Is there a gap in a qubit chain with the moves 0001 ↔ 0100, 0011 ↔ 1010 and 1011 ↔ 1110?

Each site of an infinite chain has the states |0⟩, |1⟩, and H = Σhᵢ, where hᵢ acts on 4 consecutive sites as P₁ + P₂ + P₃ + P₄, with orthogonal projectors on
P₁: 2|0001⟩ + 3|0100⟩
P₂: 2|0011⟩ − |1010⟩
P₃: |1011⟩ − |1110⟩
P₄: the span of |0010⟩, |0101⟩, |0110⟩
Bound Δ, the infimum of the positive spectrum over all finite defects and domain walls between zero-energy states.

Lower bounds on the levels εₘ are rounded down.

The moves conserve the count N(1). Up to period 3, the repeating patterns on which no term acts are 0 and 1.

On 5 sites, h₁+h₂ splits the strings on which it acts into connected classes. Those with the lowest nonzero levels are:
00001 00100: [[4,6], [6,22]]/13, characteristic polynomial 13x² − 26x + 4, eigenvalues (13 − 3√13)/13, (13 + 3√13)/13
00010 01000: [[17,6], [6,9]]/13, characteristic polynomial 13x² − 26x + 9, eigenvalues (13 − 2√13)/13, (13 + 2√13)/13
00011 01001 01010: [[72,30,−26], [30,45,0], [−26,0,78]]/65, characteristic polynomial (x − 1)(65x² − 130x + 36), eigenvalues (65 − √1885)/65, 1, (65 + √1885)/65
00110 10001 10100: [[117,0,−26], [0,20,30], [−26,30,58]]/65, characteristic polynomial (x − 1)(65x² − 130x + 4), eigenvalues (65 − √3965)/65, 1, (65 + √3965)/65
01011 01110 (and 1 more with this spectrum): [[3,−1], [−1,1]]/2, characteristic polynomial 2x² − 4x + 1, eigenvalues (2 − √2)/2, (2 + √2)/2

On 7 sites, h₁+h₂+h₃+h₄ has these lowest classes:
0000001 0000100 0010000: [[4,6,0], [6,26,6], [0,6,22]]/13, characteristic polynomial 169x³ − 676x² + 692x − 104, eigenvalues 0.181, 1.42, 2.40
the 15 strings connected to 0010111: eigenvalues 0.264, 0.668, 0.700, 0.987, …
0011000 1000001 1000100 1010000: [[117,0,0,−26], [0,20,30,0], [0,30,130,30], [−26,0,30,58]]/65, characteristic polynomial 845x⁴ − 4225x³ + 6632x² − 3356x + 392, eigenvalues 0.165, 0.646, 1.89, 2.30
0101111 0111011 0111110: [[3,−1,0], [−1,2,−1], [0,−1,1]]/2, characteristic polynomial (x − 1)(4x² − 8x + 1), eigenvalues (2 − √3)/2, 1, (2 + √3)/2
0110111 0111101 (and 3 more with this spectrum): [[3,−1], [−1,1]]/2, characteristic polynomial 2x² − 4x + 1, eigenvalues (2 − √2)/2, (2 + √2)/2
the 9 strings connected to 1001111: eigenvalues 0.153, 0.299, 0.607, 0.684, …
1100001 1100100: [[4,6], [6,22]]/13, characteristic polynomial 13x² − 26x + 4, eigenvalues (13 − 3√13)/13, (13 + 3√13)/13

Lower bounds. Let εₘ be the least nonzero level of m consecutive terms with open ends. Terms more than 3 apart commute, so their products are ≥ 0, and ‖h‖ ≤ 1. Squaring the block and adding its translates, as Knabe did, then gives Δ ≥ (mεₘ − 3²)/(m − 3), which no length below makes positive. A semidefinite program also looks for a γ for which H² − γH splits into positive m-term pieces and positive distant products, so Δ ≥ γ.
m | largest matrix | εₘ ≥ | in the class of | unknowns in the program | γ | seconds
4 | 15 | 0.1339 | 0101111 | 120 | fails (≈ −0.0058) | 0.06
5 | 29 | 0.1339 | 01011111 | 489 | fails (≈ −0.0026) | 0.1
6 | 62 | 0.0761 | 010111111 | – | not run | 0.03
7 | 148 | 0.0761 | 0101111111 | – | not run | 0.05
8 | 314 | 0.0489 | 01011111111 | – | not run | 0.1

Upper bounds. H maps a finite defect in such patterns only to other shapes and positions of it, and any positive level among these is at least Δ (z is the Bloch phase per step, tried at ±1). A search of hundreds of defects for low levels gave these examples:
- …000 1 000… only hops, in steps of 2. On it 13H = 26 + 6z + 6z⁻¹. At z = −1 this is 14/13.
- …111 0 111… only hops, in steps of 2. On it 2H = 2 − z − z⁻¹. Its rank is 0 at z = 1 but 1 at z = −1. So a band rises continuously from zero, as about 2.0 times the squared change in wave number.

Hence Δ = 0, and no block of any length could give a positive bound.